Order of two Bloch levels at M in a hexagonal lattice with plane group p6mm

A particle in the infinite continuum has H = −∇² + V, with

V = 0.1 C₁ − 0.1 C₂ + 0.05 C₃
C₁ = cos x + cos y + cos(x − y)
C₂ = cos 2x + cos 2y + cos(2x − 2y)
C₃ = cos(3x − 2y) + cos(3x − y) + cos(2x − 3y) + cos(2x + y) + cos(x − 3y) + cos(x + 2y)

The coordinates are the phases bᵢ·r of the cell's reciprocal basis, so ∇² = ∂x² + ∂x∂y + ∂y², with energies in units of ħ²b₁²/2m. Reciprocal vectors G = (h, j) have integer entries, and |G|² = h² + hj + j².

At Bloch vector k = (1/2, 0), sector A is odd under (x, y) → (−x, −x + y) and (−x, −y). Sector B is even under (−x, −x + y) and (−x, −y). Bound their lowest levels, E_A and E_B, and Δ = E_B − E_A.

Bounds are rounded outwards (lower ones down, upper ones up). Percentages, and bounds on Δ for this V, come from the printed numbers.

Term by term V ≥ −(0.1×3 + 0.1×3 + 0.05×6) = −0.9, and subdividing the cell proves V ≥ v = −0.501.

Sector A has symmetrized waves of kinetic energy 0.25, 1.75, 2.25, …, of which 14 are needed.

function | kinetic energy t | mean square
f₁ = sin(x/2) | 0.25 | 1/2
f₂ = sin(3x/2 − y) + sin(x/2 + y) | 1.75 | 1
f₃ = sin(3x/2) | 2.25 | 1/2
f₄ = sin(3x/2 − 2y) − sin(x/2 − 2y) | 3.25 | 1
f₅ = sin(5x/2 − y) + sin(3x/2 + y) | 4.75 | 1
f₆ = sin(5x/2 − 2y) + sin(x/2 + 2y) | 5.25 | 1
f₇ = sin(5x/2) | 6.25 | 1/2
f₈ = sin(5x/2 − 3y) − sin(x/2 − 3y) | 7.75 | 1
f₉ = sin(7x/2 − 2y) + sin(3x/2 + 2y) | 9.25 | 1
f₁₀ = sin(7x/2 − y) + sin(5x/2 + y) | 9.75 | 1
f₁₁ = sin(7x/2 − 3y) + sin(x/2 + 3y) | 10.75 | 1
f₁₂ = sin(7x/2) | 12.25 | 1/2
f₁₃ = sin(9x/2 − 2y) + sin(5x/2 + 2y) | 15.25 | 1
f₁₄ = sin(9x/2 − y) + sin(7x/2 + y) | 16.75 | 1

C₁f₁ = −(1/2) f₁ + (1/2) f₂ + (1/2) f₃
C₂f₁ = −(1/2) f₃ − (1/2) f₄ + (1/2) f₆ + (1/2) f₇
C₃f₁ = −(1/2) f₅ − (1/2) f₆ + (1/2) f₈ + (1/2) f₉ + (1/2) f₁₀
Vf₁ = −0.05 f₁ + 0.05 f₂ + 0.1 f₃ + 0.05 f₄ − 0.025 f₅ − 0.075 f₆ − 0.05 f₇ + 0.025 f₈ + 0.025 f₉ + 0.025 f₁₀
C₁f₃ = (1/2) f₁ + (1/2) f₂ + (1/2) f₅ + (1/2) f₇
C₂f₃ = −(1/2) f₁ + (1/2) f₄ + (1/2) f₉ + (1/2) f₁₂
C₃f₃ = −(1/2) f₂ − (1/2) f₄ + (1/2) f₈ + (1/2) f₁₁ + (1/2) f₁₃ + (1/2) f₁₄
Vf₃ = 0.1 f₁ + 0.025 f₂ − 0.075 f₄ + 0.05 f₅ + 0.05 f₇ + 0.025 f₈ − 0.05 f₉ + 0.025 f₁₁ − 0.05 f₁₂ + 0.025 f₁₃ + 0.025 f₁₄

So f₁ has energy θ = 0.25 − 0.05 = 0.2, and squared couplings (after normalization) w₂ = 0.05²×2 = 0.005, w₃ = 0.1² = 0.01, w₄ = 0.05²×2 = 0.005, w₅ = 0.025²×2 = 0.00125, w₆ = 0.075²×2 = 0.01125, w₇ = 0.05² = 0.0025, w₈ = 0.025²×2 = 0.00125, w₉ = 0.025²×2 = 0.00125 and w₁₀ = 0.025²×2 = 0.00125. Orthogonal to f₁ and f₃, H ≥ t + v ≥ 1.75 − 0.501 = 1.249. So E = 0.1846 is a lower bound if the Schur complement of H − E on f₁ and f₃ is nonnegative. Each other function lowers that by at most the product of its couplings over t + v − E, which leaves 1/2 × [[a, b], [b, c]], with
a = 0.0154 − 0.005/1.0644 − 0.005/2.5644 − 0.00125/4.0644 − 0.01125/4.5644 − 0.0025/5.5644 − 0.00125/7.0644 − 0.00125/8.5644 − 0.00125/9.0644 ≥ 0.00507
c = 2.0654 − 0.00125/1.0644 − 0.01125/2.5644 − 0.005/4.0644 − 0.0025/5.5644 − 0.00125/7.0644 − 0.005/8.5644 − 0.00125/10.0644 − 0.0025/11.5644 − 0.00125/14.5644 − 0.00125/16.0644 ≥ 2.05689
|b| = |0.1 − 0.0025/1.0644 + 0.0075/2.5644 + 0.0025/4.0644 + 0.0025/5.5644 − 0.00125/7.0644 + 0.0025/8.5644| ≤ 0.10176
As a > 0 and ac ≥ b², E_A ≥ 0.1846. From above, f₁ + u f₃ has energy (0.2 + 0.2 u + 2.25 u²)/(1 + u²), and u = −0.049 gives E_A ≤ 0.1952.

Sector B starts at t = 0.25, 0.75, 1.75, …, of which 14 are needed.

function | t | mean square
g₁ = cos(x/2) | 0.25 | 1/2
g₂ = cos(x/2 − y) | 0.75 | 1/2
g₃ = cos(3x/2 − y) + cos(x/2 + y) | 1.75 | 1
g₄ = cos(3x/2) | 2.25 | 1/2
g₅ = cos(3x/2 − 2y) + cos(x/2 − 2y) | 3.25 | 1
g₆ = cos(5x/2 − y) + cos(3x/2 + y) | 4.75 | 1
g₇ = cos(5x/2 − 2y) + cos(x/2 + 2y) | 5.25 | 1
g₈ = cos(5x/2) | 6.25 | 1/2
g₉ = cos(3x/2 − 3y) | 6.75 | 1/2
g₁₀ = cos(5x/2 − 3y) + cos(x/2 − 3y) | 7.75 | 1
g₁₁ = cos(7x/2 − 2y) + cos(3x/2 + 2y) | 9.25 | 1
g₁₂ = cos(7x/2 − y) + cos(5x/2 + y) | 9.75 | 1
g₁₃ = cos(7x/2 − 3y) + cos(x/2 + 3y) | 10.75 | 1
g₁₄ = cos(5x/2 − 4y) + cos(3x/2 − 4y) | 12.25 | 1

C₁g₁ = (1/2) g₁ + g₂ + (1/2) g₃ + (1/2) g₄
C₂g₁ = (1/2) g₄ + (1/2) g₅ + (1/2) g₇ + (1/2) g₈
C₃g₁ = (1/2) g₆ + (1/2) g₇ + g₉ + (1/2) g₁₀ + (1/2) g₁₁ + (1/2) g₁₂
Vg₁ = 0.05 g₁ + 0.1 g₂ + 0.05 g₃ − 0.05 g₅ + 0.025 g₆ − 0.025 g₇ − 0.05 g₈ + 0.05 g₉ + 0.025 g₁₀ + 0.025 g₁₁ + 0.025 g₁₂
C₁g₂ = g₁ + (1/2) g₃ + (1/2) g₅
C₂g₂ = (1/2) g₃ + (1/2) g₆ + (1/2) g₁₀
C₃g₂ = (1/2) g₅ + (1/2) g₆ + g₈ + (1/2) g₁₁ + (1/2) g₁₃ + (1/2) g₁₄
Vg₂ = 0.1 g₁ + 0.075 g₅ − 0.025 g₆ + 0.05 g₈ − 0.05 g₁₀ + 0.025 g₁₁ + 0.025 g₁₃ + 0.025 g₁₄

Here θ = 0.25 + 0.05 = 0.3, and w₂ = 0.1² = 0.01, w₃ = 0.05²×2 = 0.005, w₅ = 0.05²×2 = 0.005, w₆ = 0.025²×2 = 0.00125, w₇ = 0.025²×2 = 0.00125, w₈ = 0.05² = 0.0025, w₉ = 0.05² = 0.0025, w₁₀ = 0.025²×2 = 0.00125, w₁₁ = 0.025²×2 = 0.00125 and w₁₂ = 0.025²×2 = 0.00125. Keeping g₁ and g₂, with E = 0.268 below 1.75 − 0.501:
a = 0.032 − 0.005/0.981 − 0.005/2.481 − 0.00125/3.981 − 0.00125/4.481 − 0.0025/5.481 − 0.0025/5.981 − 0.00125/6.981 − 0.00125/8.481 − 0.00125/8.981 ≥ 0.0229
c = 0.482 − 0.01125/2.481 − 0.00125/3.981 − 0.0025/5.481 − 0.005/6.981 − 0.00125/8.481 − 0.00125/9.981 − 0.00125/11.481 ≥ 0.4755
|b| = |0.1 + 0.0075/2.481 + 0.00125/3.981 + 0.0025/5.481 + 0.0025/6.981 − 0.00125/8.481| ≤ 0.1041
As a > 0 and ac ≥ b², E_B ≥ 0.268. From above, g₁ + u g₂ has energy (0.3 + 0.2 u + 0.75 u²)/(1 + u²), and u = −0.21 gives E_B ≤ 0.279.

So far 0.0728 ≤ Δ ≤ 0.0944, which already puts A lower. Now let P project on a sector's n functions of least kinetic energy, listed above or not. Ritz's upper bound ignores the rest. Schur's lower bound keeps the couplings to them, but lowers V to −0.501 among them. Aronszajn's lowers W = V + 0.501 ≥ 0 to WP(PWP)⁻¹PW, and also bounds the second level, which Temple's inequality needs.

sector | n | Ritz (upper) | Schur | Aronszajn | Temple | (upper − best lower)/splitting | time
A | 1 | 0.200 | 0.183 | 0.183 | 0.163 | 20% | 4 ms
A | 3 | 0.1922 | 0.1861 | 0.1863 | 0.1761 | 7.1% | 3 ms
A | 7 | 0.18721 | 0.18669 | 0.18669 | 0.18452 | 0.62% | 4 ms
A | 16 | 0.18672591 | 0.18672550 | 0.18672550 | 0.18672127 | 0.00049% | 4 ms
B | 1 | 0.30 | 0.16 | 0.17 | −0.11 | 156% | 3 ms
B | 3 | 0.2755 | 0.2693 | 0.2695 | 0.2287 | 7.2% | 3 ms
B | 7 | 0.2718 | 0.2700 | 0.2700 | 0.2492 | 2.2% | 4 ms
B | 16 | 0.27014045 | 0.27013948 | 0.27013949 | 0.27010919 | 0.0012% | 4 ms

Hence 0.08341358 ≤ Δ ≤ 0.08341495, and A is lower. Among all the levels at this k (uncertified), E_A is band 1 and E_B is band 2.

First-order perturbation theory gives Δ = 0.1. Second order gives 0.2 − 0.005/1.5 − 0.01/2 − 0.005/3 − 0.00125/4.5 − 0.01125/5 − 0.0025/6 − 0.00125/7.5 − 0.00125/9 − 0.00125/9.5 ≈ 0.18662 for A, which is provably too low, by about 0.13% of |Δ|. For B it gives 0.3 − 0.01/0.5 − 0.005/1.5 − 0.005/3 − 0.00125/4.5 − 0.00125/5 − 0.0025/6 − 0.0025/6.5 − 0.00125/7.5 − 0.00125/9 − 0.00125/9.5 ≈ 0.27323, which is provably too high, by about 3.7% of |Δ|.

By Hellmann–Feynman, ⟨C⟩ is a level's slope in that term's amplitude. The means in the converged states are uncertified, and the last column is proved.

term | mean in f₁ | in state A | in g₁ | in state B | Δ without the term
C₁ | −1/2 | −0.61 | 1/2 | −0.002 | [0.00174, 0.00175]
C₂ | 0 | 0.13 | 0 | 0.09 | [0.0799, 0.0800]
C₃ | 0 | −0.06 | 0 | −0.05 | [0.0823, 0.0824]